A local energy with a node for a quadratic-plus-sextic potential in two dimensions

(a) A particle in two dimensions has H = −∇² + V with V = r⁶/2 − r²/2 (ħ²/2m = 1). E₀ < E₁ < … are its levels with angular momentum ℓ = 2. Bound the excited level E₁.
(b) As in (a), with V = r⁶/2 − 2r².
(c) As in (a), with V = r⁶/2 − 4r².

Bounds are rounded outwards (lower ones down, upper ones up). Gaps and percentages come from the rounded numbers as printed.

(a) Writing ψ = r²e^(2iθ)f(r) makes f a radial function in 6 dimensions, with ∇²f = f″ + 5f′/r and weight r⁵.

Let ξ = P exp(−∫W dr) have one node. States that vanish at ξ's node form a subspace of codimension one, on which Barta's argument works on each side, so E₁ ≥ inf U with U = Hξ/ξ = V + div W − W² + (2WP′ − ∇²P)/P and div W = W′ + 5W/r. W is chosen to cancel the pole, and primes mean d/dr.

Take P = r² − 3/2 and W = 2r. Then
  2WP′ − ∇²P = 8r² − 12 = 8(r² − 3/2)
  V + div W − W² = r⁶/2 − 9r²/2 + 12
  U = r⁶/2 − 9r²/2 + 20
  U − 44/3 = r⁶/2 − 9r²/2 + 16/3 = (1/2)r²(r² − 2)² + 2(r² − 13/8)² + 5/96 ≥ 0
so E₁ ≥ 44/3 > 14.66.

Upper bound. The eigenvalues of H on any two-dimensional subspace, its Ritz values, lie above E₀ and E₁ in turn. Take φ = √r·e^(−3r²/2) and the orthogonal χ = (r² − 7/6)φ. Matrix elements are taken as (g, Hh) = ∫(g′h′ + Vgh). Averaging over the normalized φ², ⟨rⁿ⁺²⟩/⟨rⁿ⟩ = (n + 7)/6, so ⟨1/r²⟩ = 6/5, ⟨r²⟩ = 7/6, ⟨r⁴⟩ = 7/4, ⟨r⁶⟩ = 77/24, ⟨r⁸⟩ = 1001/144 and ⟨r¹⁰⟩ = 5005/288. Then
  (φ, Hφ) = ⟨r⁶/2 + 17r²/2 − 3 + 1/(4r²)⟩ = 77/48 + 119/12 − 3 + 3/10 = 2117/240
  (φ, Hχ) = ⟨r⁸/2 − 7r⁶/12 + 17r⁴/2 − 227r²/12 + 19/4 − 7/(24r²)⟩ = 1001/288 − 539/288 + 119/8 − 1589/72 + 19/4 − 7/20 = −857/720
  (χ, Hχ) = ⟨r¹⁰/2 − 7r⁸/6 + 661r⁶/72 − 209r⁴/6 + 2795r²/72 − 7 + 49/(144r²)⟩ = 5005/576 − 7007/864 + 50897/1728 − 1463/24 + 19565/432 − 7 + 49/120 = 3731/480
  ‖χ‖² = ⟨r⁴ − 7r²/3 + 49/36⟩ = 7/4 − 49/18 + 49/36 = 7/18
The Ritz values solve (E − 2117/240)(E − 1599/80) = 734449/201600, so E₀ ≤ 3457/240 − √((67/12)² + 734449/201600) < 8.51 and E₁ ≤ 3457/240 + √((67/12)² + 734449/201600) < 20.31.

So 14.66 ≤ E₁ ≤ 20.31, a gap of 49% of the spacing E₁ − E₀ (11.5). Numerically (uncertified) E₁ ≈ 19.902. On the same scale the lower bound misses it by 46%, and the upper by 3.5%.

(b) Take P = r² − 3/2 and W = 2r. Then
  2WP′ − ∇²P = 8r² − 12 = 8(r² − 3/2)
  V + div W − W² = r⁶/2 − 6r² + 12
  U = r⁶/2 − 6r² + 20
  U − 12 = r⁶/2 − 6r² + 8 = (r² − 2)²(r²/2 + 2) ≥ 0
so E₁ ≥ 12.

Take P = r² − 17/12 and W = r³/2 + 575r/408. Then
  2WP′ − ∇²P = 2r⁴ + 575r²/102 − 12 = (2r² + 144/17)(r² − 17/12)
  V + div W − W² = r⁶/4 − 575r⁴/408 + 2303r²/166464 + 575/68
  U = r⁶/4 − 575r⁴/408 + 335231r²/166464 + 1151/68
  U − 1151/68 = r⁶/4 − 575r⁴/408 + 335231r²/166464 = (1/4)r²(r² − 575/204)² + 2303r²/83232 ≥ 0
so E₁ ≥ 1151/68 > 16.92.

Upper bound. Take φ = √r·e^(−3r²/2) and the orthogonal χ = (r² − 7/6)φ. Averaging over the normalized φ², ⟨rⁿ⁺²⟩/⟨rⁿ⟩ = (n + 7)/6, so ⟨1/r²⟩ = 6/5, ⟨r²⟩ = 7/6, ⟨r⁴⟩ = 7/4, ⟨r⁶⟩ = 77/24, ⟨r⁸⟩ = 1001/144 and ⟨r¹⁰⟩ = 5005/288. Then
  (φ, Hφ) = ⟨r⁶/2 + 7r² − 3 + 1/(4r²)⟩ = 77/48 + 49/6 − 3 + 3/10 = 1697/240
  (φ, Hχ) = ⟨r⁸/2 − 7r⁶/12 + 7r⁴ − 103r²/6 + 19/4 − 7/(24r²)⟩ = 1001/288 − 539/288 + 49/4 − 721/36 + 19/4 − 7/20 = −1277/720
  (χ, Hχ) = ⟨r¹⁰/2 − 7r⁸/6 + 553r⁶/72 − 94r⁴/3 + 331r²/9 − 7 + 49/(144r²)⟩ = 5005/576 − 7007/864 + 42581/1728 − 329/6 + 2317/54 − 7 + 49/120 = 9653/1440
  ‖χ‖² = ⟨r⁴ − 7r²/3 + 49/36⟩ = 7/4 − 49/18 + 49/36 = 7/18
The Ritz values solve (E − 1697/240)(E − 1379/80) = 1630729/201600, so E₀ ≤ 2917/240 − √((61/12)² + 1630729/201600) < 6.33 and E₁ ≤ 2917/240 + √((61/12)² + 1630729/201600) < 17.98.

So 16.92 ≤ E₁ ≤ 17.98, a gap of 9.5% of the spacing E₁ − E₀ (11.2). Numerically (uncertified) E₁ ≈ 17.458. On the same scale the lower bounds 12.00 and 16.92 miss it by 49% and 4.8%, and the upper by 4.7%.

(c) Take P = r² − 2 and W = 3r/2. Then
  2WP′ − ∇²P = 6r² − 12 = 6(r² − 2)
  V + div W − W² = r⁶/2 − 25r²/4 + 9
  U = r⁶/2 − 25r²/4 + 15
  U − 51/8 = r⁶/2 − 25r²/4 + 69/8 = (r² − 2)²(r²/2 + 15/8) + (1/8)(r² − 3)² ≥ 0
so E₁ ≥ 51/8 > 6.37.

Take P = r² − 8/5 and W = 8r³/15 + 613r/600. Then
  2WP′ − ∇²P = 32r⁴/15 + 613r²/150 − 12 = (32r²/15 + 15/2)(r² − 8/5)
  V + div W − W² = 97r⁶/450 − 1226r⁴/1125 − 279769r²/360000 + 613/100
  U = 97r⁶/450 − 1226r⁴/1125 + 488231r²/360000 + 1363/100
  U − 27/2 = (97/450)r²(r² − 13/5)² + (7/225)(r² − 2)² + 1691r²/72000 + 1/180 ≥ 0
so E₁ ≥ 27/2 = 13.5.

Upper bound. Take φ = r e^(−3r²/2) and the orthogonal χ = (r² − 4/3)φ. Averaging over the normalized φ², ⟨rⁿ⁺²⟩/⟨rⁿ⟩ = (n + 8)/6, so ⟨1/r²⟩ = 1, ⟨r²⟩ = 4/3, ⟨r⁴⟩ = 20/9, ⟨r⁶⟩ = 40/9, ⟨r⁸⟩ = 280/27 and ⟨r¹⁰⟩ = 2240/81. Then
  (φ, Hφ) = ⟨r⁶/2 + 5r² − 6 + 1/r²⟩ = 20/9 + 20/3 − 6 + 1 = 35/9
  (φ, Hχ) = ⟨r⁸/2 − 2r⁶/3 + 5r⁴ − 56r²/3 + 11 − 4/(3r²)⟩ = 140/27 − 80/27 + 100/9 − 224/9 + 11 − 4/3 = −17/9
  (χ, Hχ) = ⟨r¹⁰/2 − 4r⁸/3 + 53r⁶/9 − 94r⁴/3 + 449r²/9 − 56/3 + 16/(9r²)⟩ = 1120/81 − 1120/81 + 2120/81 − 1880/27 + 1796/27 − 56/3 + 16/9 = 500/81
  ‖χ‖² = ⟨r⁴ − 8r²/3 + 16/9⟩ = 20/9 − 32/9 + 16/9 = 4/9
The Ritz values solve (E − 35/9)(E − 125/9) = 289/36, so E₀ ≤ 80/9 − √(5² + 289/36) = 80/9 − √1189/6 < 3.15 and E₁ ≤ 80/9 + √(5² + 289/36) = 80/9 + √1189/6 < 14.64.

So 13.50 ≤ E₁ ≤ 14.64, a gap of 10% of the spacing E₁ − E₀ (11.1). Numerically (uncertified) E₁ ≈ 14.069. On the same scale the lower bounds 6.37 and 13.50 miss it by 69% and 5.1%, and the upper by 5.1%.